Eleven strictly correlated electrons in a dome-shaped dot with a dome-shaped core

In the continuous plane, eleven electrons have a density ρ that is the sum of a part ∝ (1 − r²/4)² for r < 2, holding 6, and a part ∝ (1 − r²/16) for r < 4, holding 5. Pairs at distance d repel with w = 1/√(d² + 1). V is the least mean repulsion of any plan, a joint distribution of the 11 positions with density ρ.

Bounds on V are rounded outwards (lower ones down, upper ones up), and percentages come from the printed numbers unless stated otherwise.

A first bound uses only ∫r²ρ = 6·1 + 5·(16/3) = 98/3. As Σ_{i<j} d² = 11Σ|r_i|² − |Σr_i|², the mean d² of the 55 pairs is at most (1/5)·(98/3) ≈ 6.53, and since w is falling and convex in d², V is at least 55 times w at that d²: V ≥ 20.0.

Upper bounds. The mean number N(r) within r is 1, 2, … at r = 0.452, 0.656, 0.827, 0.988, 1.15, 1.33, 1.55, 1.90, 2.43, 2.97. Cut ρ into 2200 thin annuli of equal weight, deal them into 200 equally likely configurations, optimize each one's angles and rotate it at random. Placing electrons at N(r) = t, 1 + t, 2 + t, … for 0 < t < 1 gives V ≤ 25.1245, the zigzag t, 2 − t, 2 + t, 4 − t, 4 + t, … gives 25.0972, and annealing the deal gives 25.0940 (7 s).

Lower bounds. Suppose w ≥ g = u(r) + u(r′) + Σ_{l≤L} K_l(r, r′) cos lθ at all radii and mutual angles θ, where each kernel K_l is positive semidefinite. Summed over all pairs and self-pairs, its term is a sum of squared multipole moments, which average at least those of ρ (zero for l > 0). So V ≥ 10∫ρu + ½∬ρρK₀ − ½Σ∫ρK_l(r, r). A semidefinite program finds g in 20 radial splines, and interval arithmetic checks it everywhere, lowering it slightly where needed. Gaps to the best plan are relative to its repulsion:
L | unknowns | V ≥ | gap | time | g at r = r′ = 1.2
0 | 210 | 20.0658 | 20% | 5 s | 0.385
1 | 420 | 23.9460 | 4.6% | 7 s | 0.505 + 0.159 cos θ
2 | 630 | 24.8286 | 1.1% | 8 s | 0.551 + 0.214 cos θ + 0.048 cos 2θ
3 | 840 | 25.0369 | 0.23% | 8 s | 0.568 + 0.237 cos θ + 0.064 cos 2θ + 0.015 cos 3θ
4 | 1050 | 25.0762 | 0.071% | 8 s | 0.576 + 0.249 cos θ + 0.074 cos 2θ + 0.021 cos 3θ + 0.005 cos 4θ
6 | 1470 | 25.0787 | 0.061% | 11 s | 0.578 + 0.252 cos θ + 0.077 cos 2θ + 0.023 cos 3θ + 0.006 cos 4θ + 0.001 cos 5θ
Terms of g under 0.0005 in size are left out.

So 25.0787 ≤ V ≤ 25.0940. What follows is uncertified. In the best plan, multipole fluctuations account for 6% of the unrounded gap (l = 1), 11% (l = 2), 3% (l = 3), 5% (l = 4) and 2% (l = 5). The rest is any other l, w − g on the plan's pairs, and discretization.

The bound's derivative approximates the Kantorovich potential v = δV/δρ; a trap −v would balance the repulsion. The last three columns are averages over the best plan, for an electron at r and for the count within r:
r | N(r) | ρ | v − v(3.6) | outward force | distance to nearest neighbour | count's variance
0.2 | 0.20 | 1.6 | 3.56 | 0.33 | 0.81 | 0.16
0.35 | 0.61 | 1.5 | 3.49 | 0.55 | 0.79 | 0.24
0.6 | 1.70 | 1.4 | 3.31 | 0.90 | 0.81 | 0.42
0.79 | 2.78 | 1.2 | 3.12 | 1.1 | 0.76 | 0.19
0.97 | 3.89 | 1.0 | 2.91 | 1.3 | 0.87 | 0.51
1.1 | 4.69 | 0.88 | 2.74 | 1.3 | 0.87 | 0.43
1.3 | 5.84 | 0.66 | 2.46 | 1.4 | 0.97 | 0.42
1.6 | 7.19 | 0.35 | 2.03 | 1.4 | 1.1 | 0.28
2 | 8.19 | 0.15 | 1.49 | 1.3 | 1.5 | 0.15
2.6 | 9.33 | 0.11 | 0.809 | 1.0 | 1.8 | 0.22
3.2 | 10.35 | 0.072 | 0.284 | 0.76 | 2.3 | 0.23
3.6 | 10.82 | 0.038 | 0 | 0.64 | 2.5 | 0.15

How closely the rounded series for g follow w at r = r′ = 1.2:
θ | w | L = 1 | L = 2 | L = 4 | L = 6
15° | 0.954 | 0.659 | 0.799 | 0.898 | 0.908
30° | 0.849 | 0.643 | 0.760 | 0.826 | 0.831
45° | 0.737 | 0.617 | 0.702 | 0.732 | 0.733
60° | 0.640 | 0.585 | 0.634 | 0.640 | 0.640
75° | 0.565 | 0.546 | 0.565 | 0.564 | 0.564
90° | 0.508 | 0.505 | 0.503 | 0.507 | 0.507
105° | 0.465 | 0.464 | 0.454 | 0.465 | 0.464
120° | 0.434 | 0.426 | 0.420 | 0.433 | 0.433
150° | 0.396 | 0.367 | 0.390 | 0.395 | 0.396
180° | 0.385 | 0.346 | 0.385 | 0.385 | 0.385

Each program's dual is a relaxed pair distribution. In any plan 11 + 2⟨Σ_{i<j} cos lθ⟩ is a mean square, but these distributions need to keep it nonnegative only for l ≤ L:
l | L = 1 | L = 2 | L = 4 | L = 6 | plan
1 | 0.3 | 0.2 | 0.3 | 0.3 | 0.3
2 | −93 | 2.0 | 0.6 | 0.6 | 0.7
3 | 40 | −82 | 3 | 2.1 | 1.8
4 | 100 | 50 | 8 | 8 | 5
5 | −32 | 17 | −21 | 1.6 | 4
6 | −57 | 72 | 64 | 37 | 28

Some of the plan's configurations, as radii and angles from the outermost, with their repulsion before rounding:
3.0 at 0°, 2.5 at 93°, 2.5 at 219°, 1.7 at 292°, 1.5 at 154°, 1.2 at 43°, 0.95 at 342°, 0.85 at 253°, 0.79 at 103°, 0.75 at 193°, 0.14 at 6°: repulsion 25.2
3.2 at 0°, 2.7 at 102°, 2.1 at 237°, 1.7 at 169°, 1.5 at 299°, 1.3 at 52°, 0.97 at 354°, 0.90 at 117°, 0.72 at 201°, 0.64 at 267°, 0.24 at 56°: repulsion 25.2
3.6 at 0°, 2.6 at 110°, 2.2 at 234°, 1.6 at 296°, 1.5 at 170°, 1.3 at 54°, 1.1 at 355°, 0.86 at 118°, 0.73 at 213°, 0.55 at 280°, 0.32 at 54°: repulsion 25.0
3.2 at 0°, 2.9 at 169°, 2.0 at 275°, 1.8 at 75°, 1.3 at 220°, 1.2 at 127°, 1.1 at 326°, 1.0 at 24°, 0.66 at 176°, 0.54 at 273°, 0.38 at 71°: repulsion 25.1
3.9 at 0°, 2.4 at 121°, 2.3 at 241°, 1.4 at 62°, 1.4 at 300°, 1.4 at 181°, 1.2 at 1°, 0.79 at 131°, 0.77 at 230°, 0.43 at 299°, 0.43 at 64°: repulsion 25.0